Concavity in a coupling for two bosons and an impurity on a pentagon

The bonds ⟨ij⟩ are 1–2, 1–5, 2–3, 3–4, 4–5. Two bosons hop with amplitude −t and an impurity with −t′. Two bosons on one site have energy U, and each boson on the impurity's site adds V. Bound the lowest eigenvalue E(V) over the whole range given, and at its midpoint the ground-state mean O of dH/dV, which is the number of bosons on the impurity's site.
  (a) t = 3; t′ = 3; U = 2; 0 ≤ V ≤ 2
  (b) t = 1; t′ = 1; U = 8; −5 ≤ V ≤ 1
  (c) t = 3; t′ = 2; U = 12; −6 ≤ V ≤ −2

Bounds are rounded outwards (lower ones down, upper ones up). Percentages come from the rounded numbers as printed.

(a) Let ψ depend on the particles' sites, in the order named. No off-diagonal element is positive, so by Perron–Frobenius some ground state is nonnegative and has every symmetry. Up to the site permutations (1 2 3 4 5) and (1 2)(3 5), and exchanging the bosons, the amplitudes (with their weights) are ψ₁ on [1,1,1] (5), ψ₂ on [1,1,2] (10), ψ₃ on [1,1,3] (10), ψ₄ on [1,2,1] (20), ψ₅ on [1,2,3] (20), ψ₆ on [1,2,4] (10), ψ₇ on [1,3,1] (20), ψ₈ on [1,3,2] (10), ψ₉ on [1,3,4] (20). The weight w counts the configurations that share an amplitude. H is symmetric for the squared norm Σ wψ², and ⟨H⟩ = Σ wψ(Hψ)/Σ wψ². On the amplitudes, H acts as
  (Hψ)₁ = (2 + 2V)ψ₁ − 6ψ₂ − 12ψ₄
  (Hψ)₂ = −3ψ₁ + 2ψ₂ − 3ψ₃ − 6ψ₄ − 6ψ₅
  (Hψ)₃ = −3ψ₂ − ψ₃ − 6ψ₅ − 6ψ₆
  (Hψ)₄ = −3ψ₁ − 3ψ₂ + (−3 + V)ψ₄ − 3ψ₅ − 3ψ₇ − 3ψ₈
  (Hψ)₅ = −3ψ₂ − 3ψ₃ − 3ψ₄ − 3ψ₆ − 3ψ₇ − 3ψ₉
  (Hψ)₆ = −6ψ₃ − 6ψ₅ − 6ψ₉
  (Hψ)₇ = −3ψ₄ − 3ψ₅ + (−3 + V)ψ₇ − 3ψ₈ − 6ψ₉
  (Hψ)₈ = −6ψ₄ − 6ψ₇ − 6ψ₉
  (Hψ)₉ = −3ψ₅ − 3ψ₆ − 6ψ₇ − 3ψ₈ − 3ψ₉

For any positive ψ, the lowest level is a weighted average of the entry-by-entry ratios Hψ/ψ, as the overlap of ψ with that nonnegative ground state shows. So the least ratio is a lower bound (Barta). Barta's bound at the two ends:
  at V = 0, ψ = (29, 29, 29, 33, 33, 33, 35, 35, 35) gives Hψ = (−512, −512, −512, −582, −582, −582, −618, −618, −618) and E ≥ −618/35 ≥ −17.66
  at V = 2, ψ = (37, 47, 52, 47, 56, 59, 52, 56, 59) gives Hψ = (−624, −791, −883, −791, −948, −1002, −883, −948, −1002) and E ≥ −1002/59 ≥ −16.99
A minimum of linear functions is concave, so in between E lies above the chord through these bounds: E ≥ −17.66 + 0.335V.

The trial state (11, 12, 13, 13, 14, 15, 14, 15, 15) gives
  E ≤ [−11330 − 25200 − 28990 − 61620 − 68880 − 37800 − 72240 − 37800 − 78300 + (1210 + 3380 + 3920)V]/(605 + 1440 + 1690 + 3380 + 3920 + 2250 + 3920 + 2250 + 4500) = (−422160 + 8510V)/23955,
so −17.325 ≤ E(1) ≤ −17.26. The midpoint's ground state is a trial state at both ends, so E(midpoint ± s) ≤ E(midpoint) ± sO. Thus (−16.99 + 17.26) ≤ O ≤ (−17.26 + 17.66), or 0.270 ≤ O ≤ 0.400. Numerically (uncertified) E(1) ≈ −17.272 and O ≈ 0.355, so the range is 37% of |O|.

(b) Now
  (Hψ)₁ = (8 + 2V)ψ₁ − 2ψ₂ − 4ψ₄
  (Hψ)₂ = −ψ₁ + 8ψ₂ − ψ₃ − 2ψ₄ − 2ψ₅
  (Hψ)₃ = −ψ₂ + 7ψ₃ − 2ψ₅ − 2ψ₆
  (Hψ)₄ = −ψ₁ − ψ₂ + (−1 + V)ψ₄ − ψ₅ − ψ₇ − ψ₈
  (Hψ)₅ = −ψ₂ − ψ₃ − ψ₄ − ψ₆ − ψ₇ − ψ₉
  (Hψ)₆ = −2ψ₃ − 2ψ₅ − 2ψ₉
  (Hψ)₇ = −ψ₄ − ψ₅ + (−1 + V)ψ₇ − ψ₈ − 2ψ₉
  (Hψ)₈ = −2ψ₄ − 2ψ₇ − 2ψ₉
  (Hψ)₉ = −ψ₅ − ψ₆ − 2ψ₇ − ψ₈ − ψ₉

Barta's bound at the two ends:
  at V = −5, ψ = (35, 11, 5, 53, 18, 11, 52, 29, 21) gives Hψ = (−304, −94, −34, −463, −153, −88, −454, −252, −183) and E ≥ −463/53 ≥ −8.74
  at V = 1, ψ = (11, 13, 15, 32, 40, 43, 46, 52, 55) gives Hψ = (−44, −66, −74, −162, −204, −220, −234, −266, −282) and E ≥ −282/55 ≥ −5.13
The chord gives E ≥ −5.735 + 0.601V, with its left end kept and its slope rounded down.

The trial state (5, 3, 2, 11, 7, 5, 13, 10, 9) gives
  E ≤ [−250 − 570 − 260 − 10780 − 6020 − 1800 − 15340 − 6600 − 10260 + (250 + 2420 + 3380)V]/(125 + 90 + 40 + 2420 + 980 + 250 + 3380 + 1000 + 1620) = (−51880 + 6050V)/9905,
so −6.937 ≤ E(−2) ≤ −6.45. The ends then give (−5.13 + 6.45)/3 ≤ O ≤ (−6.45 + 8.74)/3, or 0.440 ≤ O ≤ 0.764. Numerically E(−2) ≈ −6.464 and O ≈ 0.612, so the range is 53% of |O|.

(c) Now
  (Hψ)₁ = (12 + 2V)ψ₁ − 4ψ₂ − 12ψ₄
  (Hψ)₂ = −2ψ₁ + 12ψ₂ − 2ψ₃ − 6ψ₄ − 6ψ₅
  (Hψ)₃ = −2ψ₂ + 10ψ₃ − 6ψ₅ − 6ψ₆
  (Hψ)₄ = −3ψ₁ − 3ψ₂ + (−2 + V)ψ₄ − 2ψ₅ − 3ψ₇ − 3ψ₈
  (Hψ)₅ = −3ψ₂ − 3ψ₃ − 2ψ₄ − 2ψ₆ − 3ψ₇ − 3ψ₉
  (Hψ)₆ = −6ψ₃ − 4ψ₅ − 6ψ₉
  (Hψ)₇ = −3ψ₄ − 3ψ₅ + (−3 + V)ψ₇ − 2ψ₈ − 5ψ₉
  (Hψ)₈ = −6ψ₄ − 4ψ₇ − 6ψ₉
  (Hψ)₉ = −3ψ₅ − 3ψ₆ − 5ψ₇ − 3ψ₈ − 2ψ₉

Barta's bound at the two ends:
  at V = −6, ψ = (40, 20, 13, 53, 29, 23, 56, 42, 35) gives Hψ = (−716, −358, −222, −956, −524, −404, −1009, −752, −632) and E ≥ −524/29 ≥ −18.07
  at V = −2, ψ = (29, 23, 20, 49, 40, 37, 59, 53, 50) gives Hψ = (−448, −356, −308, −768, −628, −580, −918, −830, −785) and E ≥ −157/10 = −15.7
The chord gives E ≥ −14.515 + 0.5925V.

The trial state (8, 5, 4, 12, 8, 7, 14, 11, 10) gives
  E ≤ [−2720 − 4200 − 2400 − 36960 − 21920 − 8120 − 48720 − 20680 − 33600 + (640 + 2880 + 3920)V]/(320 + 250 + 160 + 2880 + 1280 + 490 + 3920 + 1210 + 2000) = (−179320 + 7440V)/12510,
so −16.885 ≤ E(−4) ≤ −16.71. The ends then give (−15.7 + 16.71)/2 ≤ O ≤ (−16.71 + 18.07)/2, or 0.505 ≤ O ≤ 0.680. Numerically E(−4) ≈ −16.718 and O ≈ 0.589, so the range is 30% of |O|.